A band-filling lower bound for the Hubbard model on the ruby lattice at n = 1

Spin-½ electrons move on an infinite two-dimensional lattice with sites A, B, C, D, E and F in each cell. Each cell's bonds, with the far end's cell offset in brackets, are of two types:
  α: A–B, A–F, B–C, C–D, D–E, E–F
  β: A–C(1,0), F–D(1,0), A–E(0,1), B–D(0,1), E–C(1,−1), F–B(1,−1)
Each site has four bonds.

  H = −Σ_bonds t T_ij + Σ_sites U d_i,

with T_ij = Σ_σ (c†_iσ c_jσ + h.c.), n_i = n_i↑ + n_i↓ and d_i = n_i↑ n_i↓. Here t = 1 and U = 4. There is n = 1 electron per site, and e is the ground-state energy per site. How well does Pauli's principle for the Hubbard operators bound e?

Bounds are rounded outwards (lower ones down, upper ones up). Gaps and percentages come from the printed numbers.

All sites are equivalent, so a ground state averaged over lattice symmetries and spin rotations has ⟨n_iσ⟩ = 1/2. Split c_σ into ξ_σ = c_σ(1 − n_−σ) and η_σ = c_σ n_−σ. Their mean anticommutators are 1/2 and 1/2, with no cross term. On a site Σ_σ η†η = 2d and ξ†η = 0, so for any μ and λ, H − μN is a quadratic form in (ξ, η). Each level ε of the hopping matrix gives it the block [[ε − μ, ε − λ], [ε − λ, ε − μ + 2]]. Since 0 ≤ A†A ≤ {A, A†} for any sum A of these operators, the matching block of occupations lies between 0 and diag(1/2, 1/2). Its least energy f is the sum of the negative eigenvalues of that diagonal matrix times the form's block. They solve E² − τE + D = 0, with τ the product's trace and D its determinant. With both spins,
  e ≥ μ + 2 avg f(ε),
where avg is the mean over the levels.

At wave vector k the levels solve ε⁶ − 12ε⁴ + (4 + 4 cos k₁ + 4 cos k₂ + 4 cos(k₁ − k₂))ε³ + (24 − 8 cos k₁ − 8 cos k₂ − 8 cos(k₁ − k₂))ε² − 6 + 4 cos k₁ + 4 cos k₂ + 2 cos 2k₁ − 4 cos(k₁ + k₂) + 4 cos(k₁ − k₂) + 2 cos 2k₂ − 4 cos(2k₁ − k₂) − 4 cos(k₁ − 2k₂) + 2 cos(2k₁ − 2k₂) = 0. Let w sum the products of t over the walks of j steps from A to each site. By j:
    1: 1 on B, F, E(0,1), C(1,0). Σw² = 4.
    2: 4 on A; 2 on D(0,1), D(1,0); 1 on F(−1,1), C, E, E(0,1), F(0,1), B(1,−1), B(1,0), C(1,0). Σw² = 32.
    3: 8 on 4 sites; 2 on 13 sites including the start; 1 on 6 sites. Σw² = 314.
    4: 32 on A; 20 on D(0,1), D(1,0); 14 on E(0,1), C(1,0); 13 on 6 sites; 6 on B, F; 4 on 3 sites; 3 on 12 sites; 2 on 6 sites; 1 on 6 sites. Σw² = 3488.
    5: 79 on E(0,1), C(1,0); 78 on B, F; 40 on A; 36 on D(0,1), D(1,0); 33 on 4 sites; 32 on D, D(1,1); 30 on 4 sites; 20 on 6 sites; 11 on C, E; 7 on 4 sites; 6 on F(−1,2), B(2,−1); 5 on 6 sites; 4 on 10 sites; 3 on 8 sites; 1 on 6 sites. Σw² = 42144.
    6: 314 on A; 220 on D(0,1), D(1,0); 188 on E(0,1), C(1,0); 164 on 4 sites; 160 on C, E; 120 on B, F; 80 on D(1,1); 74 on A(−1,1), A(1,−1); 68 on 4 sites; 60 on 8 sites; 50 on 4 sites; 40 on D(−1,1), D(1,−1); 32 on 3 sites; 28 on 4 sites; 16 on 4 sites; 12 on D(−1,2), D(2,−1); 8 on 12 sites; 6 on 6 sites; 4 on 14 sites; 1 on 6 sites. Σw² = 540250.
The moment M_j = avg ε^j is (−1)^j w at the start, and M_2j = Σw². These and longer walks give M_1 = 0, M_2 = 4, M_3 = −2, M_4 = 32, M_5 = −40, M_6 = 314, M_7 = −616 and M_8 = 3488.

A site's |t| add up to 4, so x = ε/4 lies in [−1, 1], and any polynomial p(x) ≤ f there gives a bound. It suffices that p ≤ 0, p ≤ τ and p² − τp + D ≥ 0, which exact root isolation confirms. The mean of x^j is M_j/4^j, shown rounded where it is long.
  μ = 0.8, λ = 0: τ = ε + 0.2, D = 0.1ε − 0.24, p = −1.79x² + 2x − 0.571, and 0.8 + 2(−0.571 − 1.79 × 0.25) gives e ≥ −1.2370.
  μ = 1.1, λ = 0.1: τ = ε − 0.1, D = −0.25, p = 0.922x⁴ − 0.067x³ − 2.399x² + 2.116x − 0.636, and 1.1 + 2(−0.636 − 2.399 × 0.25 − 0.067 × (−0.031250) + 0.922 × 0.125) gives e ≥ −1.1369.
  μ = 1, λ = 0: τ = ε, D = −0.25, p = −2.041x⁶ − 0.399x⁵ + 3.43x⁴ + 0.265x³ − 3.184x² + 1.982x − 0.522, and 1 + 2(−0.522 − 3.184 × 0.25 + 0.265 × (−0.031250) + 3.43 × 0.125 − 0.399 × (−5/128) − 2.041 × 0.076660) gives e ≥ −1.0769.
For the last, with each entry rounded from its exact value:
ε | τ | D | roots | f | p
−4 | −4.000 | −0.250 | −4.062, 0.062 | −4.062 | −4.165
−3 | −3.000 | −0.250 | −3.081, 0.081 | −3.081 | −3.095
−2 | −2.000 | −0.250 | −2.118, 0.118 | −2.118 | −2.147
−1 | −1.000 | −0.250 | −1.207, 0.207 | −1.207 | −1.207
0 | 0 | −0.250 | −0.500, 0.500 | −0.500 | −0.522
1 | 1.000 | −0.250 | −0.207, 1.207 | −0.207 | −0.209
2 | 2.000 | −0.250 | −0.118, 2.118 | −0.118 | −0.124
3 | 3.000 | −0.250 | −0.081, 3.081 | −0.081 | −0.087
4 | 4.000 | −0.250 | −0.062, 4.062 | −0.062 | −0.469

Upper bounds come from trial states. Uncorrelated sites, filled at random so as to minimize just the on-site terms, have energy 0. A Hartree–Fock state in a doubled cell (local spins up to 0.32, hardly any net spin) gives e ≤ −0.7366. Separate strips holding 11/12 of the bonds, in matrix-product states of bond dimension 120, give e ≤ −0.7557. A gap is the distance from a lower bound to −0.7557, relative to the energy 0.7557 gained over the uncorrelated sites.

Higher degrees use longer walks:
highest degree allowed | μ | λ | lower bound | gap | seconds
2 | 0.8 | 0 | −1.2370 | 64% | 0.1
4 | 1.1 | 0.1 | −1.1369 | 50% | 0.2
6 | 1 | 0 | −1.0769 | 43% | 0.2
8 | 1.09 | 0.04 | −1.0642 | 41% | 0.2
12 | 1.02 | 0.07 | −1.0537 | 39% | 0.3
16 | 1 | 0.06 | −1.0524 | 39% | 0.6
24 | 0.99 | 0.06 | −1.0522 | 39% | 1

Bounding the two parts of H separately gives −1.6680 for the free band (at degree 24) and 0 for the on-site term, a gap of 121%. The table's last row closes 67% of that. With λ = μ, so that no multiple of ξ†η = 0 is added to H − μ Σ c†c, degree 24 gives −1.3386 in place of −1.0522.

Anderson's bound instead spreads one cell of H − μN over equivalent terms of an operator h on the sites A00 B00 F00 D01 E01 C10, numbered from 1, and takes its lowest level over all particle numbers. Sites are named by position, so B10 is site B of cell (1,0). The best weights, at μ = 1.91, round to
  h = −2.92 T_12 − 2.14 T_13 − 0.94 T_45 − 2.74 T_15 − 2.17 T_16 − 0.54 T_24 − 0.55 T_56 + 14.81 d_1 + 1.59 d_2 + 1.4 d_3 + 1.44 d_4 + 3.46 d_5 + 1.3 d_6 − 7.5 n_1 − 0.43 n_2 − 0.67 n_3 − 0.45 n_4 − 1.84 n_5 − 0.57 n_6.
With 0, 1, 2, … electrons the lowest levels are about 0.00, −10.31, −15.90, −17.16, −17.99, −18.52, −18.633, −18.32, −17.61, −16.17, −14.28, −9.01, 1.08. The proved minimum gives e ≥ [−18.6329 + 1.91 × 6]/6 ≥ −1.1955.
Below, U varies, and new upper bounds are from mean-field states.
U | separate parts | degree 24 | cluster | upper bound
1 | −1.6680 | −1.4545 | −1.7640 | −1.4033
2 | −1.6680 | −1.2934 | −1.5531 | −1.1565
4 | −1.6680 | −1.0522 | −1.1955 | −0.7557
8 | −1.6680 | −0.7458 | −0.7258 | −0.4014
16 | −1.6680 | −0.4510 | −0.3555 | −0.2063
The cluster beats the degree-24 bound at U = 8 and 16.

Result: −1.0522 ≤ e ≤ −0.7557, a gap of 39%. The lower bound comes from band filling at degree 24, by a separate certificate that is not shown. The best mean-field energy found, −0.7366, is too high by 0.0191 to 0.3156.